A one-dimensional mixture of four Bose gases with contact repulsion

Spinless particles fill an infinite line, with ħ = 1, total density 1 and pair potentials λc δ(x − x′). We bound the ground-state energy per particle, E, at λ = 0.05, 0.2, 1 and 5.

Species | Density | Mass | c with A | c with B | c with C | c with D
A (boson) | 0.1 | 1 | 3 | 3 | 2 | 2
B (boson) | 0.4 | 1 | 3 | 6 | 1 | 5
C (boson) | 0.1 | 1 | 2 | 1 | 4 | 2
D (boson) | 0.4 | 1 | 2 | 5 | 2 | 8

Bounds on E and e(γ) are rounded outwards (lower ones down, upper ones up). Gaps come from the printed numbers.

A Lieb–Liniger gas of density n, inverse mass μ and coupling g has the energy density μn³e(γ)/2, with γ = g/(μn). Here e rises from γ at weak coupling to π²/3, and is enclosed from its integral equation, at the unrounded γ. The lowest state of any symmetry is bosonic, so this is a lower bound for any set of species that share μ and g. Split H into such pieces, where the μ's of those that hold a species add to at most its 1/mass, and the g's of those that hold a pair to at most its λc. The pieces' energies add to a lower bound.

λ | Piece | n | μ | g | γ | e(γ) ≥ | Energy
0.05 | ABCD | 1 | 0.18 | 0.05 | 0.278 | 0.22061 | 0.01985
0.05 | ABD | 0.9 | 0.16 | 0.05 | 0.347 | 0.26814 | 0.01564
0.05 | AB | 0.5 | 0.24 | 0.05 | 0.417 | 0.31366 | 0.00470
0.05 | BD | 0.8 | 0.418 | 0.15 | 0.449 | 0.33397 | 0.03574
0.05 | CD | 0.5 | 0.097 | 0.05 | 1.03 | 0.65418 | 0.00397
0.05 | C | 0.1 | 0.723 | 0.1 | 1.38 | 0.81366 | 0.00029
0.05 | D | 0.4 | 0.145 | 0.1 | 1.72 | 0.95030 | 0.00441
So E ≥ 0.0846. Unused coupling: AC 0.05.
0.2 | ABCD | 1 | 0.2 | 0.2 | 1.00 | 0.6391 | 0.0639
0.2 | ABD | 0.9 | 0.18 | 0.2 | 1.23 | 0.7489 | 0.0491
0.2 | AB | 0.5 | 0.19 | 0.2 | 2.11 | 1.086 | 0.0129
0.2 | BD | 0.8 | 0.43 | 0.6 | 1.74 | 0.9578 | 0.1054
0.2 | CD | 0.5 | 0.093 | 0.2 | 4.30 | 1.644 | 0.0096
0.2 | C | 0.1 | 0.707 | 0.4 | 5.66 | 1.870 | 0.0007
0.2 | D | 0.4 | 0.097 | 0.4 | 10.3 | 2.332 | 0.0072
So E ≥ 0.248. Unused coupling: AC 0.2.
1 | ABCD | 1 | 0.27 | 1 | 3.70 | 1.521 | 0.2053
1 | ABD | 0.9 | 0.22 | 1 | 5.05 | 1.777 | 0.1425
1 | AB | 0.5 | 0.011 | 0.16 | 29.1 | 2.882 | 0.0020
1 | AC | 0.2 | 0.497 | 0.84 | 8.45 | 2.187 | 0.0043
1 | BD | 0.8 | 0.497 | 3 | 7.55 | 2.101 | 0.2673
1 | CD | 0.5 | 0.0114 | 1 | 175 | 3.216 | 0.0023
1 | B | 0.4 | 0.002 | 0.84 | 1050 | 3.277 | 0.0002
1 | C | 0.1 | 0.2216 | 1.16 | 52.3 | 3.052 | 0.0003
1 | D | 0.4 | 0.0016 | 2 | 3130 | 3.285 | 0.0002
So E ≥ 0.624. Unused coupling: AB 0.84, AC 0.16.
5 | ABCD | 1 | 0.51 | 5 | 9.80 | 2.2967 | 0.5857
5 | ABD | 0.9 | 0.31 | 5 | 17.9 | 2.6693 | 0.3016
5 | AC | 0.2 | 0.18 | 5 | 139 | 3.1971 | 0.0023
5 | BD | 0.8 | 0.18 | 15 | 104 | 3.1671 | 0.1459
5 | C | 0.1 | 0.31 | 10 | 323 | 3.2494 | 0.0005
So E ≥ 1.036. Unused coupling: AB 5, BB 5, CD 5, DD 15.

From above, a group of species shares one Lieb–Liniger wavefunction, with μ averaged over its particles and g over its pairs. Groups that overlap are independent, and add the mean field λc n n′ for each two of their species. Separate domains divide the line; n is then the density inside one, and its energy is weighted by its share.

λ | Group | Domain (share) | n | μ | g | γ | e(γ) ≤ | Energy
0.05 | AC | 1 (1) | 0.2 | 1 | 0.1375 | 0.688 | 0.4759 | 0.00190
0.05 | BD | 1 (1) | 0.8 | 1 | 0.3 | 0.375 | 0.2866 | 0.07337
Mean field adds 0.01600, so E ≤ 0.0913.
0.2 | AC | 1 (1) | 0.2 | 1 | 0.55 | 2.75 | 1.285 | 0.0051
0.2 | BD | 1 (1) | 0.8 | 1 | 1.2 | 1.50 | 0.8624 | 0.2208
Mean field adds 0.0640, so E ≤ 0.290.
1 | A | 1 (0.52) | 5/26 | 1 | 3 | 15.6 | 2.595 | 0.0048
1 | D | 1 (0.52) | 10/13 | 1 | 8 | 10.4 | 2.339 | 0.2768
1 | B | 2 (0.48) | 5/6 | 1 | 6 | 7.20 | 2.065 | 0.2868
1 | C | 2 (0.48) | 5/24 | 1 | 4 | 19.2 | 2.705 | 0.0059
Mean field adds 0.2372, so E ≤ 0.812.
5 | ABCD | 1 (1) | 1 | 1 | 22.95 | 23.0 | 2.788 | 1.3940
So E ≤ 1.394.

Method | λ = 0.05 | λ = 0.2 | λ = 1 | λ = 5
E ≥, pieces of one species (0.03 s per λ) | 0.0377 | 0.096 | 0.172 | 0.204
E ≥, pieces of up to two species (0.1 s) | 0.0774 | 0.222 | 0.513 | 0.756
E ≥, pieces of up to three species (0.2 s) | 0.0842 | 0.246 | 0.613 | 0.968
E ≥, pieces of up to four species (0.2 s) | 0.0846 | 0.248 | 0.624 | 1.036
E ≤, all independent | 0.0948 | 0.325 | 1.313 | 5.905
E ≤, one group | 0.0932 | 0.300 | 0.850 | 1.394
E ≤, all apart | 0.1200 | 0.369 | 0.950 | 1.440
E ≤, best grouping | 0.0913 | 0.290 | 0.812 | 1.394
best gap/upper bound | 7.3% | 14% | 23% | 26%